Glauber dynamics of a lattice gas on the Shastry–Sutherland lattice

Every site of the Shastry–Sutherland lattice (each site has 4 axial bonds and 1 diagonal bond) has a particle (●) or none (○). A configuration's weight has a factor 2 per axial bond with both ends occupied, 3 per diagonal bond with both ends occupied and 2/3 per particle. At rate 1 each site is redrawn given the rest. Bound the generator's least nonzero decay rate Δ, for all large periodic systems whose sides are multiples of 6 cells.

All bounds and ranges are rounded outwards (lower limits down, upper ones up). The percentage width comes from the printed bounds.

Dobrushin's bound. A one-site difference between two coupled copies heals at rate 1. It spreads to a neighbour no faster than its influence, the total variation by which it changes that neighbour's law. So Δ ≥ 1 − Σ influence. Throughout, outside neighbours are treated as independent, even if shared or adjacent, which only adds cases. A site's law, as one neighbour (the partner) changes, with one row for each value of its odds:
other neighbours | odds ●:○ without the partner | P(●) if the partner is ●, ○ | influence
axial bond:
axial ●●●, diagonal ● | 16:1 | 32/33, 16/17 | 16/561
axial ●●●, diagonal ○ | 16:3 | 32/35, 16/19 | 48/665
axial ●●○, diagonal ● | 8:1 | 16/17, 8/9 | 8/153
axial ●●○, diagonal ○ | 8:3 | 16/19, 8/11 | 24/209
axial ●○○, diagonal ● | 4:1 | 8/9, 4/5 | 4/45
axial ●○○, diagonal ○ | 4:3 | 8/11, 4/7 | 12/77
axial ○○○, diagonal ● | 2:1 | 4/5, 2/3 | 2/15
axial ○○○, diagonal ○ | 2:3 | 4/7, 2/5 | 6/35
diagonal bond:
axial ●●●● | 32:3 | 32/33, 32/35 | 64/1155
axial ●●●○ | 16:3 | 16/17, 16/19 | 32/323
axial ●●○○ | 8:3 | 8/9, 8/11 | 16/99
axial ●○○○ | 4:3 | 4/5, 4/7 | 8/35
axial ○○○○ | 2:3 | 2/3, 2/5 | 4/15
Here 1 − (4·6/35 + 1·4/15) gives Δ ≥ 1/21.

Pairs. Minus the generator is a sum H of projectors hₓ = 1 − (conditional average over site x), which commute unless adjacent, so H² ≥ H + Σ{h,h′} over bonds. Also {h,h′} ≥ −c(h + h′), with c the two sites' maximal correlation given the rest. The largest distinct values:
bond | their odds without each other | joint weights | c²
axial | 2:3, 2:3 | [[8,6], [6,9]] | 36²/(14·15·14·15) = 36/1225
diagonal | 2:3, 2:3 | [[4,2], [2,3]] | 8²/(6·5·6·5) = 16/225
So the largest c on each bond equals the largest influence, and this gains nothing on Dobrushin.

The coefficient of h may depend on the other sites, which h leaves alone. An exact check shows {h,h′} + ah + a′h′ ≥ 0 with these a, listed by the site's odds without its partner, for partner ●, ○:
axial bond: 16:1 → 0.11, −0.04; 16:3 → 0.13, −0.02; 8:1 → 0.13, −0.04; 8:3 → 0.18, −0.02; 4:1 → 0.14, −0.02; 4:3 → 0.3, −0.02; 2:1 → 0.22, −0.02; 2:3 → 0.52, 0.03
diagonal bond: 32:3 → 0.07, 0; 16:3 → 0.15, −0.01; 8:3 → 0.3, −0.06; 4:3 → 0.36, 0.05; 2:3 → 0.57, 0.4
Over its bonds, a site's a add up, for example, to −0.04 + 3·0.13 + 0.15 = 0.5 amid axial ●●●○, diagonal ●; −2·0.04 + 2·0.14 + 0.3 = 0.5 amid axial ●●○○, diagonal ●; −0.02 + 3·0.18 − 0.01 = 0.51 amid axial ●●●○, diagonal ○; −2·0.02 + 2·0.3 − 0.06 = 0.5 amid axial ●●○○, diagonal ○; −3·0.02 + 0.22 + 0.36 = 0.52 amid axial ●○○○, diagonal ●; −3·0.02 + 0.52 + 0.05 = 0.51 amid axial ●○○○, diagonal ○; −4·0.02 + 0.57 = 0.49 amid axial ○○○○, diagonal ●. The largest possible sum is 0.52, so Δ ≥ 0.48.

Clusters. A semidefinite program shares the products in H² among the bonds and the connected sets of k sites, so that each set's Σb{h,h′} + Σah is ≥ 0 for every boundary. Then Δ ≥ 1 − Σa, summed over the sets that contain a site.
k | shapes | boundary cases | Δ ≥ (each a constant) | Δ ≥ (each a depends on the neighbours) | unknowns in the latter | seconds
2 | 2 | 51 | 0.0476 | 0.519 | 26 | 0.04
3 | 3 | 487 | 0.135 | 0.623 | 143 | 1
Without the positive products of non-neighbours, k = 3 gives 0.579.

Upper bound. Δ ≤ ⟨H²⟩/⟨H⟩ for any test function. Take Σεₓuₓ, with u = 1, 0 on ●, ○ and ε of one sign. With dₓ = hₓuₓ, the ratio is 1 + 2Σ_bonds Re(ε*ε′)⟨dd′⟩/Σ_sites |ε|²⟨d²⟩. Each average lies between its extremes over all boundary conditions of a surrounding patch:
patch | ⟨d²⟩ | ⟨dd′⟩ axial | ⟨dd′⟩ diagonal | Δ ≤
9 sites (0.02 s) | 0.035 to 0.0635 | −0.00438 to −0.00119 | −0.00862 to −0.00224 | 0.890
14 sites (0.05 s) | 0.0352 to 0.0453 | −0.00237 to −0.00121 | −0.00453 to −0.00227 | 0.844
20 sites (0.7 s) | 0.0354 to 0.0379 | −0.00159 to −0.00122 | −0.00264 to −0.00231 | 0.811
Per cell, the last is 1 + (−16·0.00122 − 4·0.00231)/(4·0.0379). So 0.623 ≤ Δ ≤ 0.811, a width of 23% of the upper bound.